Tsirelson's bound for a Bell operator with 5 + 4 observables

Hermitian operators Aᵢ on one system and Bⱼ on another all square to 1. Let E₀ be the least mean of H over all such operators and all states. Does the bound for numbers ±1 still hold?
  (a) H = A₁(2B₁ + B₂ + 2B₃) + A₂(B₁ + 2B₂ − 2B₃ + B₄) + A₃(B₁ − B₃) + A₄(B₂ + B₄) + A₅(2B₃ − 2B₄)
  (b) H = A₁(3B₁ + B₂ + B₃) + A₂(B₁ + B₂ + 3B₃ + 2B₄) + A₃(2B₁ + B₃) + A₄(3B₂ − 2B₄) + A₅(B₃ − B₄)
  (c) H = A₁(2B₁ + B₂ + B₃) + A₂(B₁ − B₂ + 2B₃ − 2B₄) + A₃(2B₁ − B₃) + A₄(2B₂ + 2B₄) + A₅(2B₃ − B₄)

Bounds are rounded outwards (lower ones down, upper ones up). Percentages come from the rounded numbers as printed.

(a) Write H = Σ AᵢCᵢ. With numbers ±1, the best A's give −Σ|Cᵢ|, and B₁ = 1 loses nothing. The signs of the B's give Σ|Cᵢ| = 9 for ++++, 9 for +++−, 15 for ++−+, 7 for ++−−, 5 for +−++, 13 for +−+−, 9 for +−−+, 5 for +−−−. So classically H ≥ −15.

For operators, with braces for anticommutators,
  C₁² = 9 + 2{B₁, B₂} + 4{B₁, B₃} + 2{B₂, B₃}
  C₂² = 10 + 2{B₁, B₂} − 2{B₁, B₃} + {B₁, B₄} − 4{B₂, B₃} + 2{B₂, B₄} − 2{B₃, B₄}
  C₃² = 2 − {B₁, B₃}
  C₄² = 2 + {B₂, B₄}
  C₅² = 8 − 4{B₃, B₄}
Weights are chosen roughly in proportion to 1/√⟨Cᵢ²⟩ at a numerical minimum of ⟨H⟩. The anticommutators cancel or fit into squares: W = 4C₁² + 2C₂² + 6C₃² + 5C₄² + 3C₅² = 102 + 12{B₁, B₂} + 6{B₁, B₃} + 2{B₁, B₄} + 9{B₂, B₄} − 16{B₃, B₄} = 169 − [(1/13)(−6B₁ + 13B₃ + 16B₄)² + (1/20)(−12B₁ + 20B₂ − 9B₄)² + (1/130)(2B₁ − B₄)² + (1/4)B₄²] ≤ 169. As ⟨AᵢCᵢ⟩² ≤ ⟨Cᵢ²⟩, Cauchy–Schwarz gives ⟨H⟩² ≤ (1/4 + 1/2 + 1/6 + 1/5 + 1/3)·169 = 4901/20, and E₀ ≥ −15.6541.

In a singlet, spin components along unit vectors a and b have the mean product −a·b, so an Aᵢ along Cᵢ gives minus its length. With Pauli matrices Z and X, take B₁ = Z, B₂ = (12/13)Z + (5/13)X, B₃ = −(5/13)Z − (12/13)X, B₄ = (3/5)Z + (4/5)X. Then
  C₁ = (28/13)Z − (19/13)X, of length √1145/13
  C₂ = (274/65)Z + (222/65)X, of length 2√31090/65
  C₃ = (18/13)Z + (12/13)X, of length 6√13/13
  C₄ = (99/65)Z + (77/65)X, of length 11√130/65
  C₅ = −(128/65)Z − (224/65)X, of length 32√65/65
and ⟨H⟩ ≤ −15.5909, which breaks the classical bound.

Hence −15.6541 ≤ E₀ ≤ −15.5909, a gap of 11% of the trial state's violation of the classical bound (15.5909 − 15 = 0.5909).

(b) The signs of the B's give Σ|Cᵢ| = 16 for ++++, 18 for +++−, 8 for ++−+, 12 for ++−−, 16 for +−++, 10 for +−+−, 10 for +−−+, 8 for +−−−. So classically H ≥ −18.

For operators,
  C₁² = 11 + 3{B₁, B₂} + 3{B₁, B₃} + {B₂, B₃}
  C₂² = 15 + {B₁, B₂} + 3{B₁, B₃} + 2{B₁, B₄} + 3{B₂, B₃} + 2{B₂, B₄} + 6{B₃, B₄}
  C₃² = 5 + 2{B₁, B₃}
  C₄² = 13 − 6{B₂, B₄}
  C₅² = 2 − {B₃, B₄}
Then W = C₁² + C₂² + 2C₃² + C₄² + 4C₅² = 57 + 4{B₁, B₂} + 10{B₁, B₃} + 2{B₁, B₄} + 4{B₂, B₃} − 4{B₂, B₄} + 2{B₃, B₄} = 95 − [2(−B₁ + 2B₂ − B₃ + B₄)² + 12(B₁ − B₃)²] ≤ 95. So ⟨H⟩² ≤ (1 + 1 + 1/2 + 1 + 1/4)·95 = 1425/4, and E₀ ≥ −5√57/2 ≥ −18.8746.

Take B₁ = Z, B₂ = (4/5)Z + (3/5)X, B₃ = Z, B₄ = −X. Then
  C₁ = (24/5)Z + (3/5)X, of length 3√65/5
  C₂ = (24/5)Z − (7/5)X, of length 5
  C₃ = 3Z, of length 3
  C₄ = (12/5)Z + (19/5)X, of length √505/5
  C₅ = Z + X, of length √2
and ⟨H⟩ ≤ −18.7460, which breaks the classical bound.

Hence −18.8746 ≤ E₀ ≤ −18.7460, a gap of 17% of the trial state's violation of the classical bound (18.746 − 18 = 0.746).

(c) The signs of the B's give Σ|Cᵢ| = 10 for ++++, 12 for +++−, 16 for ++−+, 6 for ++−−, 6 for +−++, 16 for +−+−, 8 for +−−+, 10 for +−−−. So classically H ≥ −16.

For operators,
  C₁² = 6 + 2{B₁, B₂} + 2{B₁, B₃} + {B₂, B₃}
  C₂² = 10 − {B₁, B₂} + 2{B₁, B₃} − 2{B₁, B₄} − 2{B₂, B₃} + 2{B₂, B₄} − 4{B₃, B₄}
  C₃² = 5 − 2{B₁, B₃}
  C₄² = 8 + 4{B₂, B₄}
  C₅² = 5 − 2{B₃, B₄}
Then W = 4C₁² + 2C₂² + 5C₃² + 3C₄² + 3C₅² = 108 + 6{B₁, B₂} + 2{B₁, B₃} − 4{B₁, B₄} + 16{B₂, B₄} − 14{B₃, B₄} = 171 − [(2/7)(−B₁ + 7B₃ + 7B₄)² + (1/4)(−3B₁ + 8B₂ − 8B₄)² + (13/28)B₁²] ≤ 171. So ⟨H⟩² ≤ (1/4 + 1/2 + 1/5 + 1/3 + 1/3)·171 = 5529/20, and E₀ ≥ −16.6268.

Take B₁ = Z, B₂ = (3/5)Z + (4/5)X, B₃ = −X, B₄ = X. Then
  C₁ = (13/5)Z − (1/5)X, of length √170/5
  C₂ = (2/5)Z − (24/5)X, of length 2√145/5
  C₃ = 2Z + X, of length √5
  C₄ = (6/5)Z + (18/5)X, of length 6√10/5
  C₅ = −3X, of length 3
and ⟨H⟩ ≤ −16.4551, which breaks the classical bound.

Hence −16.6268 ≤ E₀ ≤ −16.4551, a gap of 38% of the trial state's violation of the classical bound (16.4551 − 16 = 0.4551).